Enclosing the natural occupation numbers of GaN

GaN has a bond of 1.72 Å, with z pointing from Ga to N. Ĥ is the Coulomb Hamiltonian of 8 electrons (30 more are frozen) in 8 orbitals: 8σ² 9σ² 4π⁴ of Hartree–Fock (RHF) in cc-pVTZ, and the span of their 4 most occupied MP2 natural virtuals. Its rounded integrals define a finite-basis problem, not the continuum one. Energies are in mEh, with totals counted from E(RHF) = −1977.555 Eh. The Fock levels are 8σ −956 (74% on N), 9σ −409 (80% on Ga), 4π −384 (84% on N), 10σ 48 (69% on N), 5π 329 (78% on Ga) and 11σ 743. Percentages are uncertified weights of orbitals on atoms and, below, of vectors in excitations i → a of the RHF determinant (only the largest are listed).

ψ is the lowest of 492 ¹A₁ states (in C₂v), and n₁ ≥ … ≥ n₈ are the eigenvalues of its spin-summed one-electron density matrix. Given sharp floors L under its energy and β under the next level, bound them from the energies E and occupations of trial states φ: configuration interaction with at most a given number of unpaired electrons, the seniority. Bounds are rounded outwards. Widths are taken from the printed bounds; other table entries, intermediate steps and diagnostics use unrounded values.

As an exception, sums of occupations come from their rounded bounds. The margin (±) from Weyl's inequality is rounded up.

The second ¹A₁ level (95% 4π² → 10σ²), rounded down, is β = −25. A verified Cholesky factorization of Ĥ − β plus a rank-one term proves that only ψ lies below it (this step needs the whole matrix, and is not timed below). A converged Temple bound gives L ≈ −141.2732. By Eckart, the angle between φ and ψ has sin²θ ≤ (E − L)/(β − L). Half of any orbital's occupation is a probability, sin²α, and no measurement separates two states by more than their angle, so α moves by at most θ. By min–max this holds for each n_k.

Seniority 4 lies 2.7425 above L, so θ ≤ arcsin √(2.7425/116.273) ≈ 0.1542. Its n₅ = 0.1490 has α = 0.2764, so ψ's lies between 2 sin²(0.2764 − θ) and 2 sin²(0.2764 + θ), in [0.029, 0.349]. Its n₄ = 1.8692 has α = 1.3122, so ψ's lies between 2 sin²(1.3122 − θ) and 2 sin²(1.3122 + θ), in [1.678, 1.979]. Weyl's inequality with the trace distance gives only n₅ = 0.1490 ± 0.308, which does not even prove it positive. The last column divides by the uncertified true n₅ = 0.158.
φ | dimension | ms to find φ | E − L | θ ≤ | true θ (uncertified) | n₄ of φ | of ψ | n₅ of φ | of ψ | width/n₅
RHF | 1 | <0.1 | 141 | no bound | – | – | – | – | – | –
seniority 0 | 70 | 0.7 | 79.5 | 0.974 | 0.38 | 1.9352 | [0.327, 2] | 0.1105 | [0, 1.752] | 11
seniority 2 | 230 | 4 | 67.1 | 0.863 | 0.30 | 1.8822 | [0.398, 2] | 0.1467 | [0, 1.647] | 10
seniority 4 | 398 | 13 | 2.74 | 0.155 | 0.046 | 1.8692 | [1.678, 1.979] | 0.1490 | [0.029, 0.349] | 2.0
seniority 6 | 478 | 20 | 0.891 | 0.0877 | 0.020 | 1.8594 | [1.757, 1.936] | 0.1568 | [0.075, 0.264] | 1.2

With seniority 6's θ ≤ 0.0877:
occupation | φ's natural orbital | in φ | α | in ψ
n₁ | 96% 8σ | 1.9844 | 1.4824 | [1.938, 2]
n₂, n₃ | 100% 4π | 1.9323 | 1.3858 | [1.854, 1.982]
n₄ | 95% 9σ | 1.8594 | 1.3024 | [1.757, 1.936]
n₅ | 98% 10σ | 0.1568 | 0.2838 | [0.075, 0.264]
n₆, n₇ | 100% 5π | 0.0608 | 0.1753 | [0.015, 0.136]
n₈ | 100% 11σ | 0.0131 | 0.0811 | [0, 0.057]

The weak occupations, from n₅ on, add up to [0.10, 0.60], while 8 less the others gives [0.10, 0.60]. Between 0.02 and 1.98, a common rule for choosing active orbitals, lie n₄ to n₅, and 6 others remain undecided. Lowering L by 0.1 would widen n₅ to [0.072, 0.270], by 1 to [0.048, 0.320] and by 10 to [0, 0.605].

Varying Ga–N, with new orbitals, seniority 6 gives:
Ga–N | E − L | β − L | θ ≤ | n₄ of φ | of ψ | n₅ of φ | of ψ
1.50 Å | 0.741 | 198 | 0.0613 | 1.8191 (9σ) | [1.742, 1.884] | 0.1844 (10σ) | [0.119, 0.262]
1.72 Å | 0.891 | 116 | 0.0877 | 1.8594 (9σ) | [1.757, 1.936] | 0.1568 (10σ) | [0.075, 0.264]
2.00 Å | 0.614 | 64 | 0.0979 | 1.9064 (4π) | [1.806, 1.972] | 0.1415 (10σ) | [0.058, 0.258]
2.30 Å | 0.246 | 57 | 0.0655 | 1.8848 (4π) | [1.816, 1.939] | 0.1573 (10σ) | [0.094, 0.235]
2.80 Å | 0.0490 | 89 | 0.0236 | 1.9021 (4π) | [1.880, 1.922] | 0.1098 (10σ) | [0.089, 0.133]